Pairing of 6 active spin-½ atoms in shells of a circular trap: quasi-spin bounds

The model keeps four levels at ε = 0, 1, 2, 3 (in model units), with room for Ω = 1, 2, 3, 4 time-reversed pairs. All 6 spin-½ atoms are paired (seniority 0). With p_j pairs in level j, and S₊ = Σ S_j₊ creating a pair in any state,
H = 2 p₂ + 4 p₃ + 6 p₄ − G S₊S₋, G = 0.3.
Bound the lowest energy E in this sector.

Bounds are rounded outwards (lower ones down, upper ones up), and the terms that go into them to the safe side. Gaps come from the printed numbers, unless stated otherwise.

The levels are quasi-spins 1/2, 1, 3/2, 2, with S_j₊S_j₋ = p_j(Ω_j − p_j + 1). The Fermi sea p = (1, 2, 0, 0) gives E ≤ 4 − 0.3·(1·1 + 2·1) = 3.1. The total quasi-spin is ≤ 5, so its Casimir gives S₊S₋ ≤ 3·8 = 24 and E ≥ 4 − 0.3·24 = −3.2. The state φ that attains 24 fills each level to 3/10, and has energy (3/10)·40 − 7.2 ≤ 4.800.

Cauchy–Schwarz. With weights w = 0.2, 0.29, 0.28, 0.23 of sum 1, S₊S₋ ≤ Σ S_j₊S_j₋/w_j, so H ≥ Σ f_j(p_j) with convex f_j:
f₁ = −(0.3/0.2) p(2 − p), increments −1.500
f₂ = 2 p − (0.3/0.29) p(3 − p), increments −0.069, 2.000
f₃ = 4 p − (0.3/0.28) p(4 − p), increments 0.786, 2.929, 5.071
f₄ = 6 p − (0.3/0.23) p(5 − p), increments 0.783, 3.391, 6.000, 8.609
The 3 smallest increments end at 0.783 (next: 0.786) and give p = (1, 1, 0, 1), so E ≥ −1.5 − 0.069 + 0 + 0.7826 ≥ −0.787.

Pair vibrations (RPA). Close the lowest two levels, with three pairs and energy 4. Let b = S_j₋/√Ω_j above and S_j₊/√Ω_j below. Then b†b is at most the number of excitations and [b, b†] ≤ 1, so Bogoliubov's sum of squares for true bosons, if stable, still bounds H from below. Give the bosons the coupling 0.15, and bound the other 0.15 of G by the Casimir. The modes solve
1/z + 2/(z − 2) + 3/(4 − z) + 4/(6 − z) = 1/0.15.
At z = 2.7461 the left side is at most 0.36416 + 2.68061 + 2.39254 + 1.22930 < 1/0.15, so this chemical potential is stable, and the roots below that are ≤ 0.1591 and 2.7461. Their shifts from the closed levels give the zero-point energy, so E ≥ 4 − (0.1591 − 0) − (2.7461 − 2) − 0.15·24 ≥ −0.506.

Two-level pieces. Write H as a sum of three pieces, each with one step of the spectrum and a share of G, so that E is at least the sum of their minima. With q pairs above level k, a piece is tridiagonal in q, for two quasi-spins that Perron–Frobenius makes maximal.
k | piece | quasi-spins | q | lowest ≥
1 | 2 q − 0.003 S₊S₋ | 1/2, 9/2 | 2 to 3 | 3.9489
2 | 2 q − 0.195 S₊S₋ | 3/2, 7/2 | 0 to 3 | −1.6585
3 | 2 q − 0.102 S₊S₋ | 3, 2 | 0 to 3 | −1.4856
Piece 1 has diagonal (3.949, 5.937) and off-diagonal −0.003·(√21). Shifted by −3.9489, its pivots are 0.000100, 0.098 > 0.
Piece 2 has diagonal (−0.585, −0.145, 1.075, 3.075) and off-diagonal −0.195·(√21, √48, √45). Shifted by 1.6585, its pivots are 1.07, 0.770, 0.362, 0.0070 > 0.
Piece 3 has diagonal (−1.224, 0.572, 2.776, 5.388) and off-diagonal −0.102·(√48, √60, 6). Shifted by 1.4856, its pivots are 0.262, 0.149, 0.0611, 0.74 > 0.
Summing all three, E ≥ 0.804.

Barta. No off-diagonal element of H is positive, so E is at least the least local energy Hψ/ψ of any ψ > 0. With the amplitude Π x_j^p_j on each placement of the 3 pairs, Hψ/ψ = Σ 2ε_j p_j − G[3 + (Σ p_j/x_j)(Σ (Ω_j − p_j) x_j)]. For x = 1, 0.713, 0.292, 0.198, the five lowest of the 15 fillings p and the highest are
(0, 0, 3, 0): 12 − 0.3·(3 + 10.274·3.218) ≥ 1.181
(1, 0, 2, 0): 8 − 0.3·(3 + 7.8494·2.51) ≥ 1.189
(0, 0, 0, 3): 18 − 0.3·(3 + 15.1516·3.5) ≥ 1.190
(1, 2, 0, 0): 4 − 0.3·(3 + 3.8051·1.668) ≥ 1.195
(0, 0, 2, 1): 14 − 0.3·(3 + 11.8999·3.312) ≥ 1.276
(0, 2, 0, 1): 10 − 0.3·(3 + 7.8556·2.47) ≥ 3.279
So E ≥ 1.181.

The projected BCS state (S₁₊ + 0.54 S₂₊ + 0.21 S₃₊ + 0.12 S₄₊)³|0⟩/3! has a squared norm of about 0.236, the t³ coefficient of (1 + t) (1 + 0.2916 t)² (1 + 0.0441 t)³ (1 + 0.0144 t)⁴. It has ⟨p⟩ ≈ 0.893, 1.36, 0.509, 0.234 and, from unrounded values, Σ 2ε_j⟨p_j⟩ ≤ 6.16923 and ⟨S₊S₋⟩ ≥ 14.94552, so E ≤ 6.16923 − 0.3·14.94552 ≤ 1.6856. Barta's least and greatest local energies Hψ/ψ for a converged ψ > 0 (15 components, 10 ms) give 1.6661 ≤ E ≤ 1.6662, with ⟨p⟩ ≈ 0.892, 1.37, 0.498, 0.243. That upper bound is a gain of 1.4338 on the sea, of which this projected state misses 1.4%.

The column G = 0.3 gives the gap from each lower bound above to 1.6662, as a share of that gain. The other two use their own gains, and retuned, unrounded bounds.
method | G = 0.075 | G = 0.3 | G = 1.2 | time
Casimir | 3428% | 339% | 40% | <1 ms
Cauchy–Schwarz | 601% | 171% | 42% | 40 ms
bosons | 10% | 151% | 25% | 70 ms
two-level pieces | 89% | 60% | 2.6% | 40 ms
Barta | 142% | 34% | 1.2% | 20 ms